Bounds on ground-state correlations in the t–J model on the zigzag ladder at n = 5/8

Spin-½ electrons move on an infinite one-dimensional lattice, and the operators c are projected so that no site is doubly occupied. The bonds are of two types:
  α (first neighbours): j–(j+1), with t = 1, J = 1
  β (second neighbours): j–(j+2), with t = 0.3, J = 0.09
Each site has four bonds.

  H = Σ_bonds [−t T_ij + J(S_i·S_j − (1/4) n_i n_j)],

with T_ij = Σ_σ (c†_iσ c_jσ + h.c.), n_i = n_i↑ + n_i↓ and S_i the spin at i. There are n = 5/8 electrons per site, and e is the ground-state energy per site. What can be proved about ⟨n_0 n_2⟩ and ⟨S_0·S_1⟩ and about other local means, in any ground state averaged over the translations and point symmetries of H?

Bounds and proved ranges are rounded outwards (lower ends down, upper ends up), and a tiny safety margin can shift even round values. Percentages and ratios come from the printed numbers.

Averaging also over spin rotations changes none of the means bounded here. The state's expectation values (moments) have the given density, and obey four more kinds of constraint. Minimizing and maximizing a mean over all symmetric moments that do so is a semidefinite program, whose dual certifies the range.

Positivity: ⟨O†O⟩ ≥ 0 for every O on one bond, and for all linear combinations of the following. Operators are taken from windows: those of radius 0 to 4, counted in bonds, around the sites 0 1 hold 2, 6, 10, 14 and 18 sites. The largest supplies c_i. That of radius 1 supplies S_i; n_i; c†_i c_j; c_i c_j; ñ_i c_j; S_i c_j; S_i S_j; S_i c_l; ñ_i c_l. Here a pair i, j is a bond; l is two bonds from i; ñ_i = n_i − 2/3. Adjoints and all spin components are included. Positivity is also imposed for all O on the sites 0 1 2 3 4. These involve 540 moments and give e ≥ −0.9452.

Energy: a ground state lies below every trial state. Uncorrelated sites, filled at random, have energy −109/1024. A Fermi sea with one fixed spin direction on each site in a quadrupled cell (a net spin of 0.06 per site, densities that differ by up to 0.62 on equivalent sites) gives e ≤ −0.5290. Matrix-product states of bond dimension 16, 40 and 100 give e ≤ −0.9225, −0.9256 and −0.9263. So the moments' energy is held below −0.9263.

Stationarity: ⟨[H, O]⟩ = 0 for every number-conserving O. A search among O of low degree gave eight independent equations with no new moments, raising the bound to −0.9451.

Stability: the state is a ground state of H − μN for some chemical potential μ, so ⟨O†[H − μN, O]⟩ ≥ 0. This is imposed for linear combinations of one-site operators from the window of radius 1. Since μ is unknown, they have to conserve N. For Hermitian O it is the sum rule ⟨[O, [H, O]]⟩ ≥ 0:
  O = n_0 gives 2⟨T_01⟩ + 0.6⟨T_02⟩ ≥ 0;
  O = Sᶻ_0 gives 0.5⟨T_01⟩ − (4/3)⟨S_0·S_1⟩ + 0.15⟨T_02⟩ − 0.12⟨S_0·S_2⟩ ≥ 0.

The table has the proved ranges as constraints are added, and then as some are weakened again.
constraints | ⟨n_0 n_2⟩ | ⟨S_0·S_1⟩ | seconds
single bonds and energy | 0.2499 to 0.6251 | −0.4285 to 0.0715 | <0.1
positivity and energy | 0.3210 to 0.3928 | −0.2016 to −0.1445 | 3
+ stationarity | 0.3374 to 0.3777 | −0.1944 to −0.1530 | 3
+ stability | 0.3374 to 0.3777 | −0.1944 to −0.1530 | 3
all four, with the mean-field ceiling −0.5290 | 0.2512 to 0.5863 | −0.2772 to 0.0758 | 3
no energy ceiling | 0.2499 to 0.6251 | −0.2920 to 0.1163 | 2
no energy ceiling and no stability | 0.2499 to 0.6251 | −0.2920 to 0.1563 | 2
For ⟨n_0 n_2⟩, stationarity narrows the range by 44%. With no ceiling it is 9.3 times as wide. For ⟨S_0·S_1⟩, stationarity narrows the range by 27%. With no ceiling it is 9.9 times as wide, and there stability cuts 8.9% of the range.

With all constraints, the proved ranges are these, beside uncertified values.
mean | bonds apart | proved range | best trial state | mean field
⟨T_02⟩ | 1 | 0.312 to 0.402 | 0.352 | 0.138
⟨T_01⟩ | 1 | 0.515 to 0.582 | 0.550 | 0.339
⟨T_04⟩ | 2 | −0.262 to −0.026 | −0.129 | −0.159
⟨T_03⟩ | 2 | −0.036 to 0.117 | 0.047 | −0.010
⟨T_05⟩ | 3 | −0.288 to 0.032 | −0.137 | 0.001
⟨S_0·S_1⟩ | 1 | −0.1944 to −0.1530 | −0.1751 | −0.0576
⟨S_0·S_2⟩ | 1 | −0.096 to −0.023 | −0.046 | −0.012
⟨S_0·S_4⟩ | 2 | −0.106 to 0.069 | −0.006 | 0.108
⟨S_0·S_3⟩ | 2 | −0.038 to 0.063 | 0.017 | −0.043
⟨S_0·S_5⟩ | 3 | −0.269 to 0.209 | −0.015 | −0.043
⟨n_0 n_2⟩ | 1 | 0.3374 to 0.3777 | 0.3604 | 0.3346
⟨n_0 n_1⟩ | 1 | 0.312 to 0.357 | 0.333 | 0.329
⟨n_0 n_4⟩ | 2 | 0.321 to 0.447 | 0.385 | 0.432
⟨n_0 n_3⟩ | 2 | 0.349 to 0.411 | 0.384 | 0.386
⟨n_0 n_5⟩ | 3 | 0.272 to 0.492 | 0.387 | 0.386

The sign of the spin correlation is antiferromagnetic for ⟨S_0·S_1⟩ and ⟨S_0·S_2⟩, and left open for ⟨S_0·S_4⟩, ⟨S_0·S_3⟩ and ⟨S_0·S_5⟩. The ranges prove, for instance, ⟨T_01⟩ > ⟨T_02⟩ and ⟨S_0·S_2⟩ > ⟨S_0·S_1⟩. They exclude the mean-field value of 7 of these means. The energy itself is known to 2.3% of the 0.8199 gained over the uncorrelated sites: −0.9451 ≤ e ≤ −0.9263.